Weighted cluster bounds for the extended Hubbard model on a chain with four-rings and four sites per cell at n = 1/2

Spin-½ electrons move on an infinite one-dimensional lattice with sites A, B, C and D in each cell. Each cell's bonds, with the far end's cell offset in brackets, are of five types:
  α: A–B
  β: A–D
  γ: C–D
  δ: A–A(1)
  ζ: B–D(1)
Coordination numbers are 4 for A, 2 for B, 1 for C, and 3 for D.

  H = Σ_bonds [−t T_ij + V n_i n_j] + Σ_sites U d_i,

with T_ij = Σ_σ (c†_iσ c_jσ + h.c.), n_i = n_i↑ + n_i↓ and d_i = n_i↑ n_i↓. Here t = 1, V = 1 and U = 4. There are n = 1/2 electrons per site, or 2 per cell, and e is the ground-state energy per site. How well do clusters of 2 to 7 sites bound e from below?

Bounds are rounded outwards (lower ones down, upper ones up), and levels are rounded down unless marked “about”. Unless stated otherwise, gaps and percentages come from the printed numbers.

Single bonds. Sharing each site's terms equally among its bonds writes H as a sum of two-site operators h.
  α, 1 per cell (1 = A, 2 = B): h = −T_12 + n_1 n_2 + d_1 + 2 d_2. With N = 0 to 4 electrons the lowest levels are 0, −1, −0.8137, 3.5 − 0.5√5 ≥ 2.3819 and 7.
  β, 1 per cell (1 = A, 2 = D): h = −T_12 + n_1 n_2 + d_1 + (4/3) d_2. The levels are 0, −1, −0.9248, 19/6 − (1/6)√37 ≥ 2.1528 and 19/3.
  γ, 1 per cell (1 = C, 2 = D): h = −T_12 + n_1 n_2 + 4 d_1 + (4/3) d_2. The levels are 0, −1, −0.5210, 3 and 28/3.
  δ, 1 per cell (1 = A, 2 = A): h = −T_12 + n_1 n_2 + (d_1 + d_2). The levels are 0, −1, −1, 2 and 6.
  ζ, 1 per cell (1 = B, 2 = D): h = −T_12 + n_1 n_2 + 2 d_1 + (4/3) d_2. The levels are 0, −1, −0.7139, 11/3 − (1/3)√10 ≥ 2.6125 and 22/3.
The minima add, so e ≥ [−1 − 1 − 1 − 1 − 1]/4 = −1.2500.

Upper bounds come from trial states. Uncorrelated sites, filled at random so as to minimize just the on-site terms, have energy 0.3125. A Hartree–Fock state in a doubled cell (local spins up to 0.30, hardly any net spin) gives e ≤ −0.5859. Matrix-product states of bond dimension 16, 40 and 100 give e ≤ −0.6414, −0.6506 and −0.6510. A gap is the distance from a lower bound to −0.6510, relative to the energy 0.3125 + 0.6510 = 0.9635 gained over the uncorrelated sites.

Anderson's clusters. Averaging a ground state over the lattice's symmetries keeps its energy and gives equivalent terms equal means. So if a cluster operator h has the same total coefficient, for each type of term, as one cell of H − μ Σ n_i, then 4e − 2μ = ⟨h⟩, which is at least the lowest level λ of h over all sectors of particle number and Sᶻ. Each bound has its own best μ, and a cluster's means refer to a mixture of the lowest states of h with the right density. Several clusters (I, II, …) may share h, and then their λ add. In equal sharing, each of them counts once for every symmetric copy that it has per cell. The table gives the lower bound on e when each total is shared equally, and when the shares are optimized. Sites are named by position, so B1 is site B of cell 1.
row | sites | shape | bonds | largest sector | equal weights | optimized | gap | seconds
(a) | A0 C0 D0; A0 B0 D1; A0 B0 A1 | path; path; path | 1β 1γ; 1α 1ζ; 1α 1δ | 9 | −1.0610 | −1.0010 | 36% | 0.1
(b) | A0 B0 A1 D1; B0 A1 C1 D1 | 4-ring; star | 1α 1β 1δ 1ζ; 1β 1γ 1ζ | 36 | −0.9789 | −0.9246 | 28% | 0.2
(c) | A0 B0 A1 C1 D1 | 4-ring, one dangling site | 1α 1β 1γ 1δ 1ζ | 100 | −0.8068 | −0.8055 | 16% | <0.1
(d) | A0 B0 A1 B1 C1 D1 | 4-ring, two dangling sites | 2α 1β 1γ 1δ 1ζ | 400 | −0.7666 | −0.7590 | 11% | 0.3
(e) | A0 B0 C0 D0 A1 C1 D1 | 4-ring, three dangling sites | 1α 2β 2γ 1δ 1ζ | 1225 | −0.8033 | −0.7725 | 13% | 1
(f) | A0 B0 A1 B1 C1 D1 A2 | 4-ring, three dangling sites | 2α 1β 1γ 2δ 1ζ | 1225 | −0.7206 | −0.7003 | 5.1% | 1
With equal weights (e) loses to some smaller cluster.

Number the sites as listed, from 1. Row (c) has bonds α 12, β 35, γ 45, δ 13, ζ 25. Its optimized weights, at μ = 0.34, round to
  h = −T_12 − T_35 − T_45 − T_13 − T_25 + 2.45 d_1 + 1.55 d_3 + 4 d_2 + 4 d_4 + 4 d_5 + n_1 n_2 + n_3 n_5 + n_4 n_5 + n_1 n_3 + n_2 n_5 − 0.15 n_1 − 0.19 n_3 − 0.34 n_2 − 0.34 n_4 − 0.34 n_5.
With 0, 1, 2, … electrons the lowest levels are about 0.00, −2.41, −3.901, −3.903, −2.54, −0.24, 3.14, 8.28, 14.39, 22.78, 33.28. The proved minimum gives e ≥ [−3.9031 + 0.34 × 2]/4 ≥ −0.8058. A separate certificate, not shown, has less rounded coefficients, and its own minimum over all particle numbers gives −0.8055.

Row (d) has bonds α 12 34, β 36, γ 56, δ 13, ζ 26. Its optimized weights, at μ = 0.17, round to
  h = −0.48 T_12 − 0.52 T_34 − T_36 − T_56 − T_13 − T_26 + 1.55 d_1 + 2.45 d_3 + 3.64 d_2 + 0.36 d_4 + 4 d_5 + 4 d_6 + 0.54 n_1 n_2 + 0.46 n_3 n_4 + n_3 n_6 + n_5 n_6 + n_1 n_3 + n_2 n_6 − 0.14 n_1 − 0.03 n_3 − 0.23 n_2 + 0.06 n_4 − 0.17 n_5 − 0.17 n_6.
The levels are about 0.00, −2.13, −3.377, −3.376, −3.14, −2.50, −1.18, 1.12, 5.38, 10.11, 15.82, 24.02, 34.64. The proved minimum gives e ≥ [−3.3767 + 0.17 × 2]/4 ≥ −0.7592. A separate certificate with less rounded coefficients gives −0.7590.

Row (f) has bonds α 12 34, β 36, γ 56, δ 13 37, ζ 26. In its certificate, at μ = 0.35, h is the sum over rows of the coefficient times the average of the operators.
operators | equal share | mean at equal shares (uncertified) | optimized coefficient, rounded
T_ij on α bonds, total −1:
  T_12 | 1/2 | 0.69 | −0.47
  T_34 | 1/2 | 0.78 | −0.53
T_ij on δ bonds, total −1:
  T_13 | 1/2 | 0.64 | −0.38
  T_37 | 1/2 | 0.77 | −0.62
d_i on A, total 4:
  d_1 | 1/3 | 0.01 | 0.86
  d_3 | 1/3 | 0.05 | 2.77
  d_7 | 1/3 | 0.01 | 0.37
d_i on B, total 4:
  d_2 | 1/2 | 0.03 | 3.22
  d_4 | 1/2 | 0.01 | 0.78
n_i n_j on α bonds, total 1:
  n_1 n_2 | 1/2 | 0.06 | 0.22
  n_3 n_4 | 1/2 | 0.17 | 0.78
n_i n_j on δ bonds, total 1:
  n_1 n_3 | 1/2 | 0.09 | 0.63
  n_3 n_7 | 1/2 | 0.15 | 0.37
n_i on A, total −0.35:
  n_1 | 1/3 | 0.30 | −0.38
  n_3 | 1/3 | 0.50 | −0.08
  n_7 | 1/3 | 0.52 | 0.11
n_i on B, total −0.35:
  n_2 | 1/2 | 0.50 | −0.21
  n_4 | 1/2 | 0.56 | −0.14
The terms that leave no choice add −T_36 − T_56 − T_26 + 4 d_5 + 4 d_6 + n_3 n_6 + n_5 n_6 + n_2 n_6 − 0.35 n_5 − 0.35 n_6.
The levels are about 0.00, −2.14, −3.31, −3.500, −3.504, −3.38, −2.92, −2.20, −1.49, 0.37, 4.18, 8.71, 14.36, 22.68, 33.20. The proved minimum gives e ≥ [−3.5036 + 0.35 × 2]/4 = −0.7009. A separate certificate with less rounded coefficients gives −0.7003. Equal weights let ⟨n_7⟩ exceed ⟨n_1⟩ by 0.22, and the optimum brings both to about 0.43.

Reweighting (f) gains 0.0203, or 29% of its gap at equal weights. By the unrounded bounds of separate runs, reweighting only d_i gives 62% of that gain, only n_i gives 43%, only n_i n_j gives 32% and only T_ij gives 7%. Reweighting all but d_i gives 57%, all but n_i gives 90%, all but n_i n_j gives 94% and all but T_ij gives 94%.

The gap 0.0493 of (f) splits among the terms of H by the difference of their uncertified means:
term | coefficient per site | mean in the bound | in the best trial state | part of the gap
T_ij on α bonds | −0.25 | 0.75505 | 0.66147 | 0.0234
T_ij on β bonds | −0.25 | 0.54008 | 0.62382 | −0.0209
T_ij on γ bonds | −0.25 | 0.90136 | 0.97505 | −0.0184
T_ij on δ bonds | −0.25 | 0.71850 | 0.49778 | 0.0552
T_ij on ζ bonds | −0.25 | 0.88287 | 0.92552 | −0.0107
d_i on A | 1 | 0.02574 | 0.01969 | −0.0061
d_i on B | 1 | 0.01576 | 0.01657 | 0.0008
d_i on C | 1 | 0.00642 | 0.00846 | 0.0020
d_i on D | 1 | 0.03510 | 0.04669 | 0.0116
n_i n_j on α bonds | 0.25 | 0.10967 | 0.12426 | 0.0036
n_i n_j on ζ bonds | 0.25 | 0.14238 | 0.16992 | 0.0069
Three smaller terms, not listed, make up 0.0018. These approximate parts add up to 0.0492.

Result: −0.7003 ≤ e ≤ −0.6510, a gap of 5.1%. The lower bound comes from the separate certificate for row (f). The best mean-field energy found, −0.5859, is too high by 0.0651 to 0.1144.